Fermions at fillings 3/8, 1/2 and 3/4 of the lowest Landau level, with V₃ = 1

Spin-polarized fermions on the infinite plane are confined to the lowest Landau level, with ν particles per flux quantum. A pair with relative angular momentum m costs Vₘ, with V₃ = 1, and all others zero. We bound e, the least energy per particle, in this projected model.

Bounds are rounded outwards: lower ones down, and upper ones (the trial states' energies) up. Gaps and percentages come from the printed numbers.

The guiding centres Rⱼ have a structure factor s = ⟨|Σⱼ exp(ik·Rⱼ)|²⟩/N ≥ 0, averaged over angles and without the mean density's peak. Write x = k² and [f] = ∫s f exp(−x/2) dx. A particle has on average aₘ = 2ν − 2(−1)ᵐ + [Lₘ] ≥ 0 partners of relative angular momentum m, with Laguerre's Lₘ(x). The statistics make aₘ = 0 for even m. Pairs of holes can't be negative in number either, so aₘ ≥ 8 − 4/ν for odd m. With U = L₃ = 1 − 3x + (3/2)x² − (1/6)x³, e = ½ΣVₘaₘ = ν + 1 + [U]/2. Since s ≥ 0, any W ≤ U has [W] ≤ [U]. A certificate is a W whose moment the constraints bound from below. Interval arithmetic proves each inequality for all x > 0.

Those are the pair constraints. For three-fermion operators O, ⟨O†O + OO†⟩ ≥ 0 gives matrix conditions on the same unknowns. T2 is for a pair with odd m and a hole with angular momentum j about it, up to some m + j. Its diagonal is aₘ/4 + [ψ] ≥ 1, where ψ = 2(i!/(i + l)!) xˡ Lᵢ⁽ˡ⁾(x)² exp(−x/2), i = min(m, j) and l = |m − j|. T1 is for three particles, up to some total angular momentum, and starts with 3a₁ + a₃ ≥ 16 − 16/(3ν).

ν = 3/8. No short certificate was found that gains much.

ν = 1/2. No short certificate was found that gains much.

ν = 3/4. Take W = U.

So [W] = −5/6 + (a₃ − 8/3), and e ≥ 1.75 − 5/12 = 4/3.

Upper bounds come from Hartree–Fock states. Uniform occupation gives 2νΣVₘ, and each density wave adds its direct energy less its exchange. Laughlin's 1/p state has aₘ = 0 for m < p, so its energy is at most the largest that the constraints then allow. One crystal that converged poorly is left out.

State | ν = 3/8 | ν = 1/2 | ν = 3/4
uniform occupation | 0.750 | 1.000 | 1.5000
stripes | 0.403 (period 6) | 0.642 (period 6) | 1.4126 (period 5.2)
triangular crystal of 2-particle bubbles | 0.327 | 0.815 | 1.3413 (of holes)
triangular crystal of 3-particle bubbles | 0.374 | 0.759 | 1.4174 (of holes)
domains of Laughlin's 1/3 and 2/3 | 1.699 | 1.775 | –
triangular Wigner crystal | – | 1.282 | 1.4182 (of holes)

Optimized lower bounds follow, first from the pair constraints up to a given m, and last with one group of them left out.

Constraints | ν = 3/8 | ν = 1/2 | ν = 3/4 | Time
m ≤ 3 | 0 | 0 | 1.3333 | <0.01 s
m ≤ 5 | 0 | 0 | 1.3333 | <0.01 s
m ≤ 7 | 0 | 0 | 1.3333 | <0.01 s
m ≤ 11 | 0 | 0 | 1.3333 | 0.02 s
m ≤ 15 | 0 | 0 | 1.3333 | 0.02 s
m ≤ 19 | 0 | 0 | 1.3333 | 0.03 s
pairs and T1 to 15 | 0 | 0.110 | 1.3333 | 0.1 s
pairs and T2 to 4 | 0 | 0.088 | 1.3333 | 0.08 s
pairs and T2 to 10 | 0 | 0.307 | 1.3333 | 0.2 s
pairs and T1 to 15 and T2 to 16 | 0 | 0.354 | 1.3333 | 0.8 s
m ≤ 19 without aₘ ≥ 0 | −0.843 | −0.274 | 1.3333 | –
m ≤ 19 without hole pairs | – | – | 0.8630 | –

With gaps relative to the best trial energy:
At ν = 3/8, 0 ≤ e ≤ 0.327 (100%); these constraints give only the trivial lower bound.
At ν = 1/2, 0.354 ≤ e ≤ 0.642 (45%); T1 and T2 close 55% of the gap that pairs leave.
At ν = 3/4, 4/3 ≤ e ≤ 1.3413 (0.59%); T1 and T2 add nothing visible to the pair constraints.

The first amplitudes at the relaxations' optima are uncertified. They're left out for ν = 3/8 and ν = 1/2.

m | 1 | 3 | 5 | 7
ν = 3/4: aₘ with pair constraints | 3.12 | 2.67 | 3.24 | 2.67
in the best trial state | 3.00 | 2.68 | 2.76 | 2.92